A particle on a graph of six sites and nine bonds with four leads

A particle hops with amplitude −1 along the bonds 1–2, 1–3, 1–4, 2–4, 2–5, 3–4, 3–5, 4–6, 5–6, and along semi-infinite chains: one at site 1, two at site 2 and one at site 4. The graph's sites have energies ε, and the chains' sites 0. Is the bottom of the spectrum, E₀, a bound state below the band edge −2?
  (a) ε = (0, 0, 0, 0, 0, 0)
  (b) ε = (1, −1, 0, 1, 0, 1)
  (c) ε = (0, 0, 2, 0, 0, 2)
  (d) ε = (−1, −1, 0, 1, −1, 0)

Bounds are rounded outwards (lower ones down, upper ones up). Percentages come from the rounded numbers as printed.

(a) No hopping is positive, so for any positive ψ, H minus the ratios Hψ/ψ is a sum of squares. The least ratio is therefore a lower bound, even if ψ is not normalizable. Let ψ change by a factor x with each step out along a chain, where the ratio is then −x − 1/x. With x = 1/3 and ψ = (25, 26, 21, 28, 18, 14), Hψ on the graph is
  −26 − 21 − 28 − 25/3 = −250/3, −25 − 28 − 18 − 52/3 = −265/3, −25 − 28 − 18 = −71, −25 − 26 − 21 − 14 − 28/3 = −286/3, −26 − 21 − 14 = −61, −28 − 18 = −46
The least ratio is −143/42 there and −10/3 outside, so E₀ ≥ −143/42 ≥ −3.4048.

For an upper bound, take x = 1/3 and ψ = (7, 7, 6, 8, 5, 4). A chain at site i has the amplitudes ψᵢx, ψᵢx², …, which add ψᵢ²x²/(1 − x²) to the squared norm and −2ψᵢ²x/(1 − x²) to the energy. Over the chains Σψᵢ² = 211, so ⟨H⟩ = [−2(49 + 42 + 56 + 56 + 35 + 48 + 30 + 32 + 20) − 211·(3/4)]/[239 + 211·(1/8)] = −7154/2123 ≤ −3.3697. As that is below −2, the particle binds.

Hence −3.4048 ≤ E₀ ≤ −3.3697, a gap of 2.6% of the trial state's binding energy (3.3697 − 2 = 1.3697). Numerically (uncertified) E₀ ≈ −3.3717, so the lower bound has 94% of the slack.

(b) With x = 1/3 and ψ = (13, 24, 12, 14, 13, 7), Hψ is
  13 − 24 − 12 − 14 − 13/3 = −124/3, −24 − 13 − 14 − 13 − 16 = −80, −13 − 14 − 13 = −40, 14 − 13 − 24 − 12 − 7 − 14/3 = −140/3, −24 − 12 − 7 = −43, 7 − 14 − 13 = −20
The least ratio is −10/3 there and −10/3 outside, so E₀ ≥ −10/3 ≥ −3.3334.

For an upper bound, take x = 1/3 and ψ = (4, 8, 4, 5, 4, 2). Over the chains Σψᵢ² = 169, so ⟨H⟩ = [−2(32 + 16 + 20 + 40 + 32 + 20 + 16 + 10 + 8) + 16 − 64 + 25 + 4 − 169·(3/4)]/[141 + 169·(1/8)] = −4270/1297 ≤ −3.2922. As that is below −2, the particle binds.

Hence −3.3334 ≤ E₀ ≤ −3.2922, a gap of 3.2% of the trial state's binding energy (3.2922 − 2 = 1.2922). Numerically E₀ ≈ −3.2995, so the lower bound has 82% of the slack.

(c) With x = 4/11 and ψ = (20, 23, 11, 22, 13, 7), Hψ is
  −23 − 11 − 22 − 80/11 = −696/11, −20 − 22 − 13 − 184/11 = −789/11, 22 − 20 − 22 − 13 = −33, −20 − 23 − 11 − 7 − 8 = −69, −23 − 11 − 7 = −41, 14 − 22 − 13 = −21
The least ratio is −174/55 there and −137/44 outside, so E₀ ≥ −174/55 ≥ −3.1637.

For an upper bound, take x = 1/3 and ψ = (8, 9, 4, 9, 5, 3). Over the chains Σψᵢ² = 307, so ⟨H⟩ = [−2(72 + 32 + 72 + 81 + 45 + 36 + 20 + 27 + 15) + 32 + 18 − 307·(3/4)]/[276 + 307·(1/8)] = −7842/2515 ≤ −3.1180. As that is below −2, the particle binds.

Hence −3.1637 ≤ E₀ ≤ −3.1180, a gap of 4.1% of the trial state's binding energy (3.118 − 2 = 1.118). Numerically E₀ ≈ −3.1242, so the lower bound has 86% of the slack.

(d) With x = 2/7 and ψ = (27, 30, 18, 19, 21, 11), Hψ is
  −27 − 30 − 18 − 19 − 54/7 = −712/7, −30 − 27 − 19 − 21 − 120/7 = −799/7, −27 − 19 − 21 = −67, 19 − 27 − 30 − 18 − 11 − 38/7 = −507/7, −21 − 30 − 18 − 11 = −80, −19 − 21 = −40
The least ratio is −507/133 there and −53/14 outside, so E₀ ≥ −507/133 ≥ −3.8121.

For an upper bound, take x = 2/7 and ψ = (7, 8, 5, 5, 6, 3). Over the chains Σψᵢ² = 202, so ⟨H⟩ = [−2(56 + 35 + 35 + 40 + 48 + 25 + 30 + 15 + 18) − 49 − 64 + 25 − 36 − 202·(28/45)]/[208 + 202·(4/45)] = −4802/1271 ≤ −3.7781. As that is below −2, the particle binds.

Hence −3.8121 ≤ E₀ ≤ −3.7781, a gap of 1.9% of the trial state's binding energy (3.7781 − 2 = 1.7781). Numerically E₀ ≈ −3.7813, so the lower bound has 91% of the slack.